Weighted clusters for the spin-1/2 Heisenberg model in a field on a 1/10-depleted square lattice, J = (1, 1, 0.2, 0.4), h = 1.5

Spins 1/2 sit on an infinite square lattice with 1/10 of its sites removed. Its 2D cell has nine sites (A, B1 to B4, C1 to C4), and C3(−1,0) is C3 shifted by (−1,0) cells. Each cell's 16 bonds form four symmetry classes:
class 1, J₁ = 1: A–B1, A–B2, A–B3, A–B4 (making four-arm stars)
class 2, J₂ = 1: B1–C3(−1,0), B2–C2, B3–C4, B4–C1 (making dimers)
class 3, J₃ = 0.2: B1–C1, B2–C3(−1,0), B3–C2, B4–C4 (making dimers)
class 4, J₄ = 0.4: B1–C4(−1,0), B2–C1(0,1), B3–C3, B4–C2(0,−1) (making dimers)
H = Σ J Sᵢ·Sⱼ − h Σ Sᶻᵢ counts each bond once, with h = 1.5 and ħ = 1. Bound the ground-state energy per site, e.

Bounds are rounded outwards (lower ones down, upper ones up), and the levels in the term-by-term sum down. Gaps and percentages come from the printed numbers.

Let c₁, c₂, c₃, c₄ be the means of ⟨S·S⟩ over each class and m(A), m(B), m(C) those of ⟨Sᶻ⟩ over each letter's sites. Then e = (4/9)c₁ + (4/9)c₂ + (4/45)c₃ + (8/45)c₄ − (1/6)m(A) − (2/3)m(B) − (2/3)m(C). Let each bond take the field 0.375 |J| from an A site, (15/26)|J| from a B site and 0.9375 |J| from a C site. One bond splits by its total Sᶻ, with levels −0.25 ± √(0.5² + (21/208)²), −47/208, 151/208 in class 1; −0.25 ± √(0.5² + (75/416)²), −211/416, 419/416 in class 2; −0.05 ± √(0.1² + (15/416)²), −211/2080, 419/2080 in class 3; −0.1 ± √(0.2² + (15/208)²), −211/1040, 419/1040 in class 4. Term by term, e ≥ −(4/9) × 0.7601 − (4/9) × 0.7816 − (4/9) × 0.1564 − (4/9) × 0.3127 > −0.8937.

Any state bounds e from above. These repeat a unit along the given cell vectors, perhaps with commuting or disjoint gates on top, so that interval arithmetic can evaluate them on the infinite lattice.
optimized unit | repeated by | e ≤
nine unentangled spins | (1,0) (0,1) | −0.5581
nine spins with 16 commuting gates exp(−iθSᶻSᶻ), one a bond, in local axes | (1,0) (0,1) | −0.6042
one 9-site cluster | (1,0) (0,1) | −0.6128
two 9-site clusters joined by four 4-site gates | (1,1) (1,−1) | −0.6161

For Anderson's cluster bound, spread one cell's total couplings, 4 for c₁, 4 for c₂, 0.8 for c₃, 1.6 for c₄, −1.5 for m(A), −6 for m(B) and −6 for m(C), over the matching terms in a cluster, to make an operator W. Averaged over its symmetry copies, ⟨W⟩ = 9e in the ground state, so e ≥ λ/9 for its lowest eigenvalue λ. The weights can be tuned, and other terms added with weights that cancel over equivalent places, since neither changes that average. These are five of 38 clusters tried with tuned weights, each the best trade-off of bound and simplicity in its size range, except IV, picked as a weaker contrast:
I, a square with three of its seven neighbours: A, B1, C1, B4, B2(0,−1), C2(0,−1), B2
II, a square with five of its seven neighbours: A, B1, C1, B4, B2(0,−1), C2(0,−1), B2, C3(−1,0), B3
III, a square with its seven neighbours and one further site: A, B1, C1, B4, B2(0,−1), C2(0,−1), B2, C3(−1,0), B3, C4, C4(−1,0), C2
IV, a square with its six neighbours and two further sites: B1, C3(−1,0), B3(−1,0), C4(−1,0), A, A(−1,0), B2, B4(−1,0), C1, C2(−1,0), B4, B2(−1,0)
V, a square with its seven neighbours and two further sites: A, B1, C1, B4, B2(0,−1), C2(0,−1), B2, C3(−1,0), B3, C4, C4(−1,0), C2, A(0,−1)

The table has certified lower bounds on e, with the number of free weights in brackets. The gap is from a row's best bound to the best trial state's energy, relative to that energy's magnitude, 0.6161.
cluster | sites | bonds by class | equal weights | tuned weights | added pair terms | added three-site terms | gap | seconds
I | 7 | 3+2+1+2 | −0.6964 | −0.6492 (8) | −0.6466 (18) | −0.6463 (31) | 4.9% | 0.4
II | 9 | 4+3+2+2 | −0.6755 | −0.6319 (13) | −0.6303 (41) | −0.6288 (118) | 2.1% | 4
III | 12 | 4+5+4+3 | −0.6423 | −0.6259 (21) | −0.6241 (95) | not run | 1.3% | 9
IV | 12 | 6+4+4+2 | −0.6830 | −0.6383 (7) | −0.6371 (19) | −0.6369 (36) | 3.4% | 6
V | 13 | 5+5+4+3 | −0.6599 | −0.6255 (23) | not run | not run | 1.5% | 9
On III, tuned weights close 63% of the gap from −0.6423 and added pair terms 6.9%. The 9 sites of II beat the 12 of IV by 0.0081.

Number the sites of IV from 1 to 12. Each row's terms share its weight evenly.
for | terms | equal weight | mean in a ground state of that W | tuned weight
c₁ | 1–5, 3–6 | 4/3 | −0.348 | 1.9
c₁ | 5–7, 6–8 | 4/3 | −0.164 | 1
c₁ | 5–11, 6–12 | 4/3 | −0.478 | 1.1
c₂ | 1–2, 3–4 | 2 | −0.274 | 2.9
c₂ | 9–11, 10–12 | 2 | −0.060 | 1.1
c₃ | 1–9, 3–10 | 0.4 | −0.066 | 0.5
c₃ | 2–7, 4–8 | 0.4 | 0.096 | 0.3
c₄ | 1–4, 2–3 | 1.6 | −0.250 | 1.6
m(A) | 5, 6 | −1.5 | 0.028 | −1.5
m(B) | 1, 3 | −2 | 0.053 | −4.4
m(B) | 7, 8 | −2 | 0.446 | −0.4
m(B) | 11, 12 | −2 | 0.189 | −1.2
m(C) | 2, 4 | −3 | 0.339 | −4.7
m(C) | 9, 10 | −3 | 0.445 | −1.3
Equal weights let m(B) be 0.053 on site 1 but 0.446 on the equivalent site 7. Tuning gives these two terms the weights −2.2 and −0.20, and both means become 0.236 in a mixture of the tuned W's lowest states. For total Sᶻ = 1, 2, 3, 4, 5, W's lowest levels are −5.6077, −5.7309, −5.7468, −5.6582, −4.9753, and no other sector goes below the least of them. With these rounded weights, interval Cholesky factorization proves W ≥ −5.7469, so e ≥ −0.6386. The table's −0.6383 comes from a separate certificate, with the weights tuned to seven decimals.

That optimum still tells apart operators that the lattice makes equivalent. Added terms equalize the set below, the best of up to four tried, using two of the twelve further free weights.
added terms | mean beforehand | weight
SˣSˣ + SʸSʸ on 1–5, 3–6 | −0.279 | 1.44
SˣSˣ + SʸSʸ on 5–7, 6–8 | −0.285 | −1.43
SˣSˣ + SʸSʸ on 5–11, 6–12 | −0.282 | −0.01
The 14 earlier weights are now 0.99, 1.89, 1.12, 3.06, 0.94, 0.41, 0.39, 1.6, −1.5, −4.41, −0.52, −1.07, −4.81, −1.19. With this rounding, W ≥ −5.7392, so e ≥ −0.6377, a gain of 0.0009. The table's −0.6371 comes from a separate certificate, with all 19 free weights tuned to seven decimals.

The best lower bound is the table's entry for III with added pair terms, whose certificate isn't printed. So −0.6241 ≤ e ≤ −0.6161, which is 0.0580 to 0.0660 below the unentangled state's −0.5581. Diagonalizing 9 sites with periods (1,0) (0,1) gives an uncertified −0.6291, which the lower bound rules out for the infinite lattice.
uncertified mean | optimum of cluster III | best trial state | difference × coefficient in e
c₁ | −0.3170 | −0.3204 | −0.0015
c₂ | −0.1080 | −0.0703 | 0.0168
c₃ | −0.0561 | −0.0225 | 0.0030
c₄ | −0.0906 | −0.0323 | 0.0104
m(A) | 0.0387 | 0.0153 | 0.0039
m(B) | 0.2333 | 0.2554 | −0.0147
m(C) | 0.3781 | 0.3931 | −0.0100
The last column adds up to 0.0079, which differs from cluster III's gap of 0.0080 owing to rounding.

Retuning cluster III, without added terms, at other values of h gives these bounds, beside some of its uncertified means:
h | e ≥ | m(A) | m(B) | m(C)
0 | −0.4549 | 0.00 | 0.00 | 0.00
0.5 | −0.4803 | 0.22 | −0.15 | 0.23
1 | −0.5241 | 0.11 | 0.04 | 0.28
2 | −0.7990 | −0.09 | 0.41 | 0.49
2.5 | −0.9939 | −0.06 | 0.41 | 0.49
3.5 | −1.4612 | 0.50 | 0.50 | 0.50
Used as a trial state at another h, the original ground state has energy e + (−(1/9)m(A) − (4/9)m(B) − (4/9)m(C))(h − 1.5), which can't be below that row's bound. Since e ≤ −0.6161, h = 2 gives (1/9)m(A) + (4/9)m(B) + (4/9)m(C) ≤ (−0.7990 + 0.6161)/(−0.5) ≤ 0.366 and h = 1 gives (1/9)m(A) + (4/9)m(B) + (4/9)m(C) ≥ (−0.5241 + 0.6161)/0.5 ≥ 0.184.